Lowest level of a polyomino of 15 squares with repulsive, free and hard walls

· A B · ·
· C D E ·
F G H I ·
J K L M N
· O · · ·

In the union of these 15 unit squares, a particle has the energy ∫|∇ψ|² + ∮αψ², so that ∂ψ/∂n + αψ = 0 on the boundary. Here α = ∞ (hard, ψ = 0) along the top of F, the left of AC and the top of N; α = 0 (free, or Neumann) along the bottom of O, the right of EI and the right of N; and α = 1 on every other wall. Bound the lowest eigenvalue λ, in the continuum. Also bound s = ∫ψ² over the walls with α = 1, for the normalized ground state.

Bounds are rounded outwards (lower ones down, upper ones up). Gaps and the bounds on s come from the printed numbers.

Along a straight run of squares, the energy per unit probability is at least the lowest level of an interval with the same length and end coefficients.

direction | runs | length | α at the ends | level ≥
along x | AB | 2 | 1, ∞ | 1.309
along x | CDE | 3 | 0, ∞ | 0.274
along x | FGHI | 4 | 0, 1 | 0.099
along x | JKLMN | 5 | 0, 1 | 0.069
along x | O | 1 | 1, 1 | 1.707
along y | ACGKO | 5 | 0, 1 | 0.069
along y | BDHL | 4 | 1, 1 | 0.289
along y | EIM | 3 | 1, 1 | 0.434
along y | FJ | 2 | 1, ∞ | 1.309
along y | N | 1 | 1, ∞ | 4.115

No square's two runs are cheaper than K's, so slicing gives λ ≥ 0.138.

From above, try a piecewise bilinear ψ with these corner values:

 ·  0  5  4  ·  ·
 ·  0 10 12 13  ·
 0  0 15 19 19  ·
 4 10 16 16  0  0
 4  8 10  8  3  0
 ·  6  5  ·  ·  ·

Summed over A to O, ∫|∇ψ|² = (400 + 264 + 1000 + 274 + 256 + 384 + 924 + 46 + 1366 + 160 + 208 + 304 + 820 + 36 + 84)/6 = 3263/3 and ∫ψ² = (700 + 2292 + 1900 + 7192 + 9058 + 624 + 4224 + 9820 + 7180 + 1600 + 4456 + 5776 + 2020 + 36 + 1932)/36 = 29405/18. The integral of ψ² is 1612/3 where α = 1. So λ ≤ 5850/5881 ≤ 0.9948.

Hersch's method gives each shared edge its own number p, and adds p∫ψ² over that edge to the energy on one side and −p∫ψ² on the other, which changes nothing in total. Each square then separates into intervals with these Robin coefficients at their ends (α at walls), and λ is at least the lowest square's level. The table gives each interval's two coefficients and its ground state, with rounded constants and coordinates measured within the square, and adds up the exact levels, each rounded down.

square | x ends: ground state | y ends: ground state | level ≥
A | (∞, −0.72): sin(0.891x) | (−0.54, 1): sinh(0.263(1−y) + 0.27) | 0.794 − 0.070 = 0.724
B | (0.72, 1): cos(1.22x − 0.53) | (−0.89, 1): sinh(0.868(1−y) + 1.3) | 1.488 − 0.754 = 0.734
C | (∞, −0.58): sin(1.08x) | (−0.62, 0.54): cosh(0.653(1−y) + 1.2) | 1.159 − 0.426 = 0.733
D | (0.58, −0.16): cos(0.535x − 0.83) | (−0.18, 0.89): cos(0.665y + 0.26) | 0.286 + 0.441 = 0.727
E | (0.16, 0): cos(0.390(1−x)) | (−0.13, 1): cos(0.754y + 0.17) | 0.151 + 0.568 = 0.719
F | (1, −1.16): cosh(1.18x + 1.3) | (−0.17, ∞): sin(1.45(1−y)) | −1.388 + 2.115 = 0.727
G | (1.16, −0.45): sin(0.390x + 0.32) | (0.05, 0.62): cos(0.754y − 0.066) | 0.151 + 0.568 = 0.719
H | (0.45, −0.05): cos(0.576x − 0.66) | (0.23, 0.18): cos(0.629y − 0.35) | 0.332 + 0.395 = 0.727
I | (0.05, 0): cos(0.222(1−x)) | (0.64, 0.13): cos(0.820y − 0.66) | 0.049 + 0.672 = 0.721
J | (1, −0.62): sinh(0.462x + 0.50) | (1, 0.17): cos(0.972y − 0.80) | −0.214 + 0.945 = 0.731
K | (0.62, −0.25): cos(0.437x − 0.96) | (0.75, −0.05): cos(0.730y − 0.80) | 0.191 + 0.533 = 0.724
L | (0.25, 0.06): cos(0.542x − 0.43) | (1, −0.23): sin(0.654y + 0.58) | 0.294 + 0.427 = 0.721
M | (−0.06, 1.75): sin(0.994(1−x) + 0.52) | (1, −0.64): sinh(0.500y + 0.55) | 0.987 − 0.251 = 0.736
N | (−1.75, 0): cosh(1.84(1−x)) | (1, ∞): sin(2.03(1−y)) | −3.388 + 4.115 = 0.727
O | (1, 1): cos(1.31x − 0.65) | (0, −0.75): cosh(0.990y) | 1.707 − 0.981 = 0.726

Hence λ ≥ 0.719, set by E and G. Subdividing tightens this. Each row below uses the optimal p on its grid for the lower bound, and Rayleigh–Ritz with piecewise biquadratic functions for the upper one. Graded parts grow as 1:3:5:… from both ends.

parts per side | numbers p | functions | lower | upper | gap/upper | time
1 | 20 | 71 | 0.725 | 0.857 | 15% | 10 ms
2 equal | 100 | 263 | 0.754 | 0.839 | 10% | 20 ms
4 graded | 440 | 1007 | 0.784 | 0.822 | 4.6% | 60 ms
8 graded | 1840 | 3935 | 0.799 | 0.816 | 2.1% | 0.2 s
16 graded | 7520 | 15551 | 0.8064 | 0.8130 | 0.81% | 1.1 s

If α = 1 is changed to β, the old ground state shows that the new level is at most 0.8130 + (β − 1)s.

β | lower | upper | hence
0.5 | 0.6385 | 0.6467 | s ≤ 0.349
0.9 | 0.7777 | 0.7871 | s ≤ 0.353
1.1 | 0.8284 | 0.8380 | s ≥ 0.154
1.5 | 0.906 | 0.917 | s ≥ 0.186

The best biquadratic trial state has s = 0.254, with 31.0% along the top of E, 30.2% along the bottom of LMN, 9.3% along the right of B, 7.8% along the right of O and 21.7% along the other four.